Exactly solvable pieces for the spin-3/2 Heisenberg model on the frustrated bilayer triangular lattice, J = (1, 1, 1)

Spins 3/2 sit on the infinite frustrated bilayer triangular lattice. Its 2D cell has two sites (A1, A2), and A1(1,0) is A1 shifted by (1,0) cells. Each cell's 13 bonds form three symmetry classes:
class 1, J₁ = 1: A1–A1(1,0), A1–A1(0,1), A1–A1(1,−1), A2–A2(1,0), A2–A2(0,1), A2–A2(1,−1) (in a layer, making separate nets)
class 2, J₂ = 1: A1–A2 (rungs, making dimers)
class 3, J₃ = 1: A1–A2(1,0), A1–A2(−1,0), A1–A2(0,1), A1–A2(0,−1), A1–A2(1,−1), A1–A2(−1,1) (diagonals between the layers, making a connected net)
H = Σ J Sᵢ·Sⱼ counts each bond once, with ħ = 1. Bound the ground-state energy per site, e.

Decimal bounds are rounded outwards (lower ones down, upper ones up). Gaps and percentages come from the printed numbers.

Let cₖ be the mean of ⟨S·S⟩ over class k. The classes have 3, 1/2 and 3 bonds per site, so e = 3c₁ + (1/2)c₂ + 3c₃. An operator inequality on a small piece, averaged over its symmetry copies, constrains c₁, c₂ and c₃ in any state. Minimizing e under such constraints gives a lower bound. A piece's sites are numbered as listed, and a sum of spins shares its letter with its quantum number.

Single bonds allow −15/4 ≤ c₁, c₂, c₃ ≤ 9/4, so e ≥ −195/8, with the optimum c = (−15/4, −15/4, −15/4).

Stars.
(a) On the 13-arm star {A1, A2, A1(1,0), A1(−1,0), A1(0,1), A1(0,−1), A2(1,0), A2(−1,0), A2(0,1), A2(0,−1), A1(1,−1), A1(−1,1), A2(1,−1), A2(−1,1)}, K = S₂+…+S₁₄ and T = S₁+K give S₁·K = (1/2)T(T+1) − (1/2)K(K+1) − 15/8, with minimum −123/4 at (K, T) = (39/2, 18) (next −117/4 at (37/2, 17), then −111/4 at (35/2, 16)). Its six class-1, one class-2 and six class-3 bonds give 6c₁ + c₂ + 6c₃ ≥ −123/4, which the last optimum's −195/4 violates.
By (a), e = (1/2)(6c₁ + c₂ + 6c₃) ≥ −123/8, now at c = (−9/4, −9/4, −5/2).

Simplices.
(b) On the 6-site simplex {A1, A2, A1(1,0), A1(0,1), A2(1,0), A2(0,1)}, T = S₁+…+S₆ gives (the sum of all pairs' products among S₁, S₂, S₃, S₄, S₅, S₆) = (1/2)T(T+1) − 45/4, with minimum −45/4 at T = 0 (next −41/4 at 1, then −33/4 at 2). Its six class-1, three class-2 and six class-3 bonds give 6c₁ + 3c₂ + 6c₃ ≥ −45/4, which the last optimum's −141/4 violates.
By c₂ ≤ 9/4 and (b), e = (−c₂) + (1/2)(6c₁ + 3c₂ + 6c₃) ≥ −9/4 − 45/8 = −63/8, now at c = (−3/4, 9/4, −9/4).

Complete multipartite pieces.
(c) On the complete multipartite graph of 1 + 1 + 1 + 1 + 3 sites {A1(1,0), A1(0,1), A2(1,0), A2(0,1), A1, A2, A1(1,1)}, K = S₅+S₆+S₇ and T = S₁+S₂+S₃+S₄+K give (the sum of all pairs' products among S₁, S₂, S₃, S₄, K) = (1/2)T(T+1) − (1/2)K(K+1) − 15/2, with minimum −39/2 at (K, T) = (9/2, 1/2) (next −18 at (9/2, 3/2), then −31/2 at (9/2, 5/2)). Its eight class-1, two class-2 and eight class-3 bonds give 8c₁ + 2c₂ + 8c₃ ≥ −39/2, which the last optimum's −39/2 just meets.
They gain nothing, as c = (−3/4, 9/4, −9/4) still satisfies all 36 inequalities kept for these pieces. The others aren't listed here.

Pieces with weighted inner bonds.
(d) On the 8-site piece {A1(0,1), A2(0,1), A1(1,−1), A2(1,−1), A1, A2, A1(1,0), A2(1,0)}, K = S₁+S₂+S₃+S₄, L = S₅+S₆+S₇+S₈ and T = K+L give 4K·L + 7(S₅·S₆ + S₅·S₇ + S₅·S₈ + S₆·S₇ + S₆·S₈ + S₇·S₈) = 2T(T+1) + (3/2)L(L+1) − 2K(K+1) − 105/2, with minimum −189/2 at (K, L, T) = (6, 3, 3) and (6, 4, 2) (next −175/2 at (6, 2, 4) and (6, 5, 1)). Its ten class-1, two class-2 and ten class-3 bonds, counted with their weights, give 46c₁ + 14c₂ + 46c₃ ≥ −189/2, which the last optimum's −213/2 violates.
By c₂ ≤ 9/4 and (d), e = (19/46)(−c₂) + (3/46)(46c₁ + 14c₂ + 46c₃) ≥ −171/184 − 567/92 = −1305/184, now at c = (−521/460, 9/4, −739/460).

Trial states give upper bounds.
Point the spins in a plane, with A1 at 0°, A2 at 0°, and turn them by 120° and 240° per cell along the two axes. Then c₁ = (9/4)cos 120°, c₂ = (9/4)cos 0° and c₃ = (9/4)cos 120°, so e ≤ −45/8 = −5.625.
Put the whole cell up, reversing with each step along the second axis. Then 4 of 6, 0 of 1 and 4 of 6 bonds are antiparallel, so c = (−3/4, 9/4, −3/4) and e ≤ −27/8 = −3.375.
On each antiparallel bond, with i up and j down, now apply exp(−2iθ SˣᵢSʸⱼ), and write s = sin θ, u = cos θ. These gates commute, and a partner of spin S shortens a site's mean spin by u^(2S). Summing 2S over a site's partners gives m = 24. With g = uᵐ⁻¹, a gated bond's ⟨S·S⟩ is multiplied by gᵢgⱼ + s(gᵢ + gⱼ), and any other's by u^(2S) for each partner that its ends don't share:
  c₁ = (3/4)u²⁴ − (3/2)u⁴⁶ − 3su²³
  c₂ = 9/4
  c₃ = (3/4)u²⁴ − (3/2)u⁴⁶ − 3su²³
At s = 0.06, c ≈ (−0.8350499, 2.25, −0.8350499) and e ≤ −3.8852.

Each row keeps the pieces above it, except in the last column. Gaps run from the exact fractions above to the −45/8 of the coplanar state, relative to its magnitude.
pieces added | inequalities kept for these pieces (the strongest for each left side) | e ≥ | gap | e ≥ from these and single bonds
single bonds | 6 | −24.3750 | 333% | −24.3750
stars | 13 | −15.3750 | 173% | −15.3750
simplices | 6 | −7.8750 | 40% | −7.8750
complete multipartite pieces | 36 | −7.8750 | 40% | −7.8750
pieces with weighted inner bonds | 3366 | −7.0924 | 26% | −7.0924
The last column also rests on:
  for complete multipartite pieces, e = (1/4)(−c₂) + (3/8)(8c₁ + 2c₂ + 8c₃) ≥ −9/16 − 117/16 = −63/8
Of the inequalities kept in all rows together, 3417 aren't printed above, as no bound in the table needs them.

So −7.0924 ≤ e ≤ −5.6250. The coplanar state, with c = (−9/8, 9/4, −9/8), leaves slack 0 in c₂ ≤ 9/4 and 45/2 in (d). Multiplied by 19/46 and 3/46, that is 0% and 100% of the gap of 135/92. With e ≤ −45/8, the inequalities above force c₁ ≤ 1.875; c₂ ≥ 0.000; c₃ ≤ 1.875.